Antiferromagnetic spin-1 bosons on the chain at filling 1

Each site of the infinite chain holds any number of spin-1 bosons, with Cartesian components a, b, c, total number n and total spin S. A site has 2 neighbours.
H = −Σ_⟨ij⟩ K_ij + Σ u_i, with K_ij = a_i†a_j + b_i†b_j + c_i†c_j + h.c. and u = 4n(n − 1) + 2(S² − 2n).
Bound e, the lowest energy per site at mean density ⟨n⟩ = 1.

Bounds and percentage ranges are rounded outwards (lower ends down, upper ends up). Gaps and other percentages come from the printed numbers.

Anderson's bound writes H as a sum of overlapping cluster Hamiltonians h, each at least its lowest level. Single bonds need no chemical potential here. Each h conserves N = Σ n, so small N can be diagonalized (levels at or near the minimum are rounded down, to certified floors). For the tail of large N, h is bounded by a sum of one-site floors, since ±K_ij ≤ n_i + n_j, and S² ≥ 0 gives u ≥ −8n + 4n².
A bond has h = −K₁₂ + ½(u₁ + u₂). For N = 0…4 the lowest levels are 0, −1, −2.0001, −1.25, −0.817. For whole n the floor is 2n² − 5n ≥ 5n − 12 on each end, so h ≥ 5N − 24, which is at least 1 from N = 5 on. So e ≥ −2.0001 ≥ −2.001.

Trial states bound e from above. The best Gutzwiller product of one-site states that was found has probabilities P(0), P(1), … ≈ 0.247, 0.509, 0.241, 0.003, <0.001, … with a condensate amplitude of 0.75. From its unrounded amplitudes, on-site energy 0.161 and hopping −1.135 give e ≤ −0.974. Products of clusters of 2 sites, holding 1/2 of the bonds, give −1.109. Matrix-product states of bond dimension 2, 4 and 8 give −1.075, −1.246 and −1.284.

In the table, a cluster's bonds first have equal weights within a class, each with its share of its ends. Then each u, n and bond gets its own weight. The chemical potential is optimized for every entry. Sectors up to the listed N are certified one by one, on symmetric states, which hold the lowest level by Perron–Frobenius. A star is all the bonds at one site. Gaps from the reweighted bounds to −1.284 are relative to T = 1.40, the size of the hopping energy in the matrix-product state.
clusters | sites | N ≤ | states in the largest sector | e ≥ (equal) | e ≥ (reweighted) | gap | seconds
bonds | 2 | 11 | 2184 | −2.001 | −2.001 | 51% | 0.3
stars | 3 | 8 | 6582 | −1.480 | −1.480 | 14% | 0.6
4 consecutive sites | 4 | 10 | 176484 | −1.527 | −1.457 | 12% | 39

Once averaged over the lattice's symmetries, a state has the same ⟨n⟩, ⟨u⟩ and ⟨K⟩ throughout each class, and reweighting exploits that. The optimum of the equally weighted 4 consecutive sites has these uncertified averages:
part | averages | its best share of the class's u or K
α: 2 sites of degree 1 | ⟨n⟩ = 1.00, ⟨u⟩ = 0.038 | 0.21
β: 2 sites of degree 2 | ⟨n⟩ = 1.00, ⟨u⟩ = 0.103 | 0.79
2 bonds α–β | ⟨K⟩ = 1.86 | 0.50
1 bond β–β | ⟨K⟩ = 1.10 | 0.50
After reweighting, ⟨u⟩ = 0.111 on sites and ⟨K⟩ = 1.57 on bonds. Leaving the weights of n, of u or of the bonds unoptimized gives −1.457, −1.463 or −1.523. With all weights free, also making equivalent sites agree on every P(n) up to n = 4 gives −1.456. At the reweighted optimum (−1.457) the 4-site cluster has N = 4, and P(n) ≈ 0.252, 0.498, 0.247, 0.003, <0.001, … on a site of degree 2, against 0.256, 0.491, 0.250, 0.003, <0.001, … in the matrix-product state. Thus −1.456 ≤ e ≤ −1.284, and the Gutzwiller bound is too high by 22% to 35% of T.

With the hopping scaled by s, using reweighted stars:
s | e ≥ | Gutzwiller e ≤
1/4 | −0.349 | −0.214
1/2 | −0.712 | −0.448
3/4 | −1.089 | −0.700
5/4 | −1.882 | −1.268
3/2 | −2.295 | −1.583
2 | −3.149 | −2.270
As e is concave in s, the true hopping energy at s = 1 is at least (−3.149 + 1.284)/1 = −1.865 and at most (−1.284 + 0.349)/0.75 < −1.246.